The one-dimensional exponential model of [He–Li–H]²⁺

Four electrons on a continuous line repel by w(r) = exp(−r/3), in atomic units. Fixed nuclei of charges 2, 3 and 1 at x = −3, −1 and 3 attract each with v(x) = −2 exp(−|x + 3|/3) − 3 exp(−|x + 1|/3) − exp(−|x − 3|/3). E is the lowest singlet, and E′ the lowest triplet. Nuclear repulsion is not included.

Bounds, including those on v, orbital energies and Onsager's cost, are rounded outwards (lower ones down, upper ones up). Gaps and the percentage recovered come from the printed numbers.

Cutting the line at ±12 with Neumann conditions can only lower E, and v ≥ −0.183 outside. With one, two, three or four electrons out there, their repulsion dropped and the rest bounded as below, the energy is at least −8.426 − 0.183 = −8.609, −6.583 − 2 × 0.183 = −6.949, −3.657 − 3 × 0.183 = −4.206 or −4 × 0.183 = −0.732. So a lower bound for |x| < 12 holds on the whole line, up to −8.609.

At the nuclei, v(−3) = −2 − 3 exp(−2/3) − exp(−2) = −3.676, v(−1) = −2 exp(−2/3) − 3 − exp(−4/3) = −4.290 and v(3) = −2 exp(−2) − 3 exp(−4/3) − 1 = −2.061. Inside the cuts, orbitals 1 to 6 have energies of at least −3.657, −2.964, −2.342, −1.908, −1.564, −1.210. Dropping w gives E ≥ −2 × 3.657 − 2 × 2.964 = −13.242.

Onsager: w is positive definite, so the four electrons with countercharges 1.3, 1.8 and 0.5 at −3, −1 and 3 have energy ≥ 0, self-terms included. In place of their repulsion, v becomes −0.7 exp(−|x + 3|/3) − 1.2 exp(−|x + 1|/3) − 0.5 exp(−|x − 3|/3), at a cost of ½(4 + 1.3² + 1.8² + 0.5²)w(0) + 2.34w(2) + 0.9w(4) + 0.65w(6) ≤ 6.117. The new levels inside the cuts give E ≥ −2 × 1.346 − 2 × 0.952 − 6.117 = −10.713, recovering 72% of w's effect (about 3.51).

A preliminary trial state gives E ≤ −9.72. Bazley's inequality w ≥ P[P(w + c)⁻¹P]⁻¹P − c holds for any projection P and shift c > 0. If P keeps the orbital products with energy under the cutoff −9.72 + 6c, all others stay at or above −9.72, and a finite matrix gives the bound. Projected singly, the pairs in the orbitals (1,1,2,2), even or odd under exchange, would trade means for harmonic means:
pair | number | ⟨w⟩ | 1/⟨1/(w + 0.1)⟩ − 0.1
(1,1) even | 1 | 0.750 | 0.714
(1,2) odd | 3 | 0.636 − 0.095 ≈ 0.541 | 0.508
(1,2) even | 1 | 0.636 + 0.095 ≈ 0.731 | 0.688
(2,2) even | 1 | 0.618 | 0.536
First order is about −13.242 + 0.750 + 3 × 0.541 + 0.731 + 0.618 ≈ −9.520. The cutoff −9.12 keeps 108 singlets and gives −9.734. The best trial state's main configurations in the first eight orbitals have these uncertified weights.
orbitals | energy | in that matrix's lowest state | in the best trial state
(1,1,2,2) | −2 × 3.657 − 2 × 2.964 = −13.242 | 0.7321 | 0.7290
(1,1,2,4) | −2 × 3.657 − 2.964 − 1.908 = −12.186 | 0.1638 | 0.1653
(1,2,2,3) | −3.657 − 2 × 2.964 − 2.342 = −11.927 | 0.0492 | 0.0497
(1,1,2,3) | −2 × 3.657 − 2.964 − 2.342 = −12.620 | 0.0274 | 0.0278
(1,1,3,3) | −2 × 3.657 − 2 × 2.342 = −11.998 | 0.0162 | 0.0164
(1,1,4,4) | −2 × 3.657 − 2 × 1.908 = −11.130 | 0.0030 | 0.0030
(1,1,2,6) | −2 × 3.657 − 2.964 − 1.210 = −11.488 | 0.0024 | 0.0024
all others | – | 0.0059 | 0.0064

Rayleigh–Ritz with walls at ±12 gives upper bounds, and gaps are relative to w's effect, 3.51.
c | cutoff | Neumann states | lower | upper | gap | time
0.1 | −9.12 | 108 | −9.7333 | −9.7268 | 0.19% | 0.16 s
0.3 | −7.92 | 300 | −9.7304 | −9.7272 | 0.091% | 0.26 s
0.7 | −5.52 | 1522 | −9.7287 | −9.7275 | 0.034% | 3.0 s
At the fixed cutoff −7.92, c = 0.015 gives −9.7320, c = 0.15 gives −9.7310, c = 0.3 gives −9.7304 and c = 0.33 gives only the omitted states' −7.92 − 6 × 0.33 = −9.9. Altogether −9.7287 ≤ E ≤ −9.7275.

The same method encloses the other state.
state | bound without w (inside the cuts) | main orbitals and weight | lower | upper | minus E
lowest triplet | −12.620 | (1,1,2,3), 50% | −9.5373 | −9.5357 | [0.1902, 0.1930]

Moving the three nuclei gives:
spacings | nuclear repulsion | that plus E | E′ − E
1, 3 | 6w(1) + 3w(3) + 2w(4) = 5.9300 | [−4.9190, −4.9169] | [0.2455, 0.2495]
1.5, 3.5 | 6w(1.5) + 3w(3.5) + 2w(5) = 4.9511 | [−5.3292, −5.3272] | [0.2060, 0.2110]
2, 4 | 6w(2) + 3w(4) + 2w(6) = 4.14196 | [−5.5868, −5.5855] | [0.1902, 0.1930]
2.5, 4.5 | 6w(2.5) + 3w(4.5) + 2w(7) = 3.4709 | [−5.7453, −5.7424] | [0.1853, 0.1908]
3.5, 5.5 | 6w(3.5) + 3w(5.5) + 2w(9) = 2.4476 | [−5.8880, −5.8851] | [0.1855, 0.1919]
The total falls at each step outwards.